Weighted clusters for the spin-1/2 XXZ model on the anisotropic honeycomb lattice, J = (−0.5, 1), Δ = 3

Spins 1/2 sit on the infinite anisotropic honeycomb lattice. Its 2D cell has two sites (A1, A2), and A2(−1,0) is A2 shifted by (−1,0) cells. Each cell's three bonds form two symmetry classes:
class 1, J₁ = −0.5: A1–A2, A1–A2(−1,0) (making chains)
class 2, J₂ = 1: A1–A2(0,−1) (making dimers)
H = Σ J (SˣᵢSˣⱼ + SʸᵢSʸⱼ + Δ SᶻᵢSᶻⱼ) counts each bond once, with Δ = 3 and ħ = 1. Bound the ground-state energy per site, e.

Bounds are rounded outwards (lower ones down, upper ones up). Gaps and percentages come from the printed numbers.

Let t₁, t₂ be the means of ⟨SˣSˣ + SʸSʸ⟩ over each class and z₁, z₂ those of ⟨SᶻSᶻ⟩ over each class. Then e = −0.5 t₁ + 0.5 t₂ − 1.5 z₁ + 1.5 z₂. One bond splits by its total Sᶻ, with levels 0.125, 0.625, −0.375 in class 1; −1.25, −0.25, 0.75 in class 2. Term by term, e ≥ −0.375 − (1/2) × 1.25 = −1.0000.

Any state bounds e from above. These repeat a unit along the given cell vectors, perhaps with commuting or disjoint gates on top, so that interval arithmetic can evaluate them on the infinite lattice.
optimized unit | repeated by | e ≤
four unentangled spins | (1,0) (1,−2) | −0.75 + 10⁻⁶
four spins with 6 commuting gates exp(−iθSᶻSᶻ), one a bond, in local axes | (1,0) (1,−2) | −0.7916
one 16-site cluster | (3,−2) (1,2) | −0.7922
one 16-site cluster joined by four 4-site gates | (2,0) (2,−4) | −0.7925

For Anderson's cluster bound, spread one cell's total couplings, −1 for t₁, 1 for t₂, −3 for z₁ and 3 for z₂, over the matching terms in a cluster, to make an operator W. Averaged over its symmetry copies, ⟨W⟩ = 2e in the ground state, so e ≥ λ/2 for its lowest eigenvalue λ. The weights can be tuned, and other terms added with weights that cancel over equivalent places, since neither changes that average. These are six of 44 clusters tried with tuned weights, each the best trade-off of bound and simplicity in its size range, except V, picked as a weaker contrast:
I, A1 with its three neighbours: A1, A2(0,−1), A2, A2(−1,0)
II, A1 with its three neighbours and three further sites: A1, A2(0,−1), A2, A2(−1,0), A1(0,1), A1(−1,1), A2(−1,1)
III, a hexagon with two of its six neighbours: A1, A2, A1(1,0), A2(1,−1), A1(1,−1), A2(0,−1), A1(0,1), A2(1,−2)
IV, a class-2 bond with its four neighbours and six further sites: A1, A2(0,−1), A2, A1(0,−1), A2(−1,0), A1(1,−1), A1(0,1), A1(−1,1), A2(0,−2), A2(1,−2), A2(−1,1), A1(1,−2)
V, A1 with its three neighbours and eight further sites: A1, A2(0,−1), A2, A2(−1,0), A1(0,−1), A1(1,−1), A1(1,0), A1(−1,0), A2(1,−1), A2(−1,−1), A2(1,0), A2(−2,0)
VI, a class-2 bond with its four neighbours and eight further sites: A1, A2(0,−1), A2, A1(0,−1), A2(−1,0), A1(1,−1), A1(0,1), A1(−1,1), A2(0,−2), A2(1,−2), A2(−1,1), A1(1,−2), A1(−1,2), A2(1,−3)

The table has certified lower bounds on e, with the number of free weights in brackets. The gap is from a row's best bound to the best trial state's energy, relative to that energy's magnitude, 0.7925.
cluster | sites | bonds by class | equal weights | tuned weights | added pair terms | added four-site terms | gap | seconds
I | 4 | 2+1 | −0.8280 | none free | none free | none free | 4.5% | <0.1
II | 7 | 4+3 | −0.8078 | −0.7993 (4) | −0.7992 (10) | −0.7992 (44) | 0.85% | 0.4
III | 8 | 4+4 | −0.7993 | −0.7993 (2) | −0.7992 (4) | −0.7992 (6) | 0.85% | 0.8
IV | 12 | 8+5 | −0.8091 | −0.7939 (4) | −0.7938 (14) | not run | 0.16% | 2
V | 12 | 10+3 | −0.8277 | −0.8267 (10) | −0.7957 (42) | not run | 0.40% | 3
VI | 14 | 8+7 | −0.7969 | −0.7935 (6) | −0.7934 (26) | not run | 0.11% | 18
On VI, tuned weights close 77% of the gap from −0.7969 and added pair terms 2.3%.

Number the sites of IV from 1 to 12. Each row's terms share its weight evenly.
for | terms | equal weight | mean in a ground state of that W | tuned weight
t₁ | 1–3, 1–5, 2–4, 2–6 | −0.5 | 0.005 | −0.99
t₁ | 7–11, 8–11, 9–12, 10–12 | −0.5 | 0.005 | −0.01
t₂ | 1–2 | 0.2 | −0.158 | 0.51
t₂ | 3–7, 4–9, 5–8, 6–10 | 0.8 | −0.247 | 0.49
z₁ | 1–3, 1–5, 2–4, 2–6 | −1.5 | 0.207 | −2.97
z₁ | 7–11, 8–11, 9–12, 10–12 | −1.5 | 0.217 | −0.03
z₂ | 1–2 | 0.6 | −0.249 | 3.04
z₂ | 3–7, 4–9, 5–8, 6–10 | 2.4 | −0.250 | −0.04
Equal weights let t₂ be −0.247 on 3–7 but −0.158 on the equivalent 1–2. Tuning gives these two terms the weights 0.12 and 0.51, and both means become −0.183 in a mixture of the tuned W's lowest states. For total Sᶻ = 0, 1, 2, 3, 4, W's lowest levels are −1.5877, −1.5835, −1.5782, −1.5750, −1.2569, and no other sector goes below the least of them. With these rounded weights, interval Cholesky factorization proves W ≥ −1.5877, so e ≥ −0.7939.

The best lower bound is the table's entry for VI with added pair terms, whose certificate isn't printed. So −0.7934 ≤ e ≤ −0.7925. Quantum Monte Carlo on 968 sites at temperature 1/40 gives an uncertified −0.7927 ± 0.0001.

Retuning cluster IV, without added terms, at other values of Δ gives these bounds, beside its uncertified means:
Δ | e ≥ | t₁ | t₂ | z₁ | z₂
0 | −0.3074 | 0.25 | −0.37 | −0.05 | −0.13
1 | −0.4020 | 0.07 | −0.46 | 0.04 | −0.23
2 | −0.5716 | 0.02 | −0.31 | 0.16 | −0.25
4 | −1.0321 | 0.002 | −0.13 | 0.23 | −0.25
5 | −1.2754 | 0.001 | −0.10 | 0.24 | −0.25
7 | −1.7680 | 0.0003 | −0.07 | 0.24 | −0.25
Used as a trial state at another Δ, the original ground state has energy e + (−0.5 z₁ + 0.5 z₂)(Δ − 3), which can't be below that row's bound. Since e ≤ −0.7925, Δ = 4 gives −0.5 z₁ + 0.5 z₂ ≥ (−1.0321 + 0.7925)/1 ≥ −0.240 and Δ = 2 gives −0.5 z₁ + 0.5 z₂ ≤ (−0.5716 + 0.7925)/(−1) ≤ −0.220.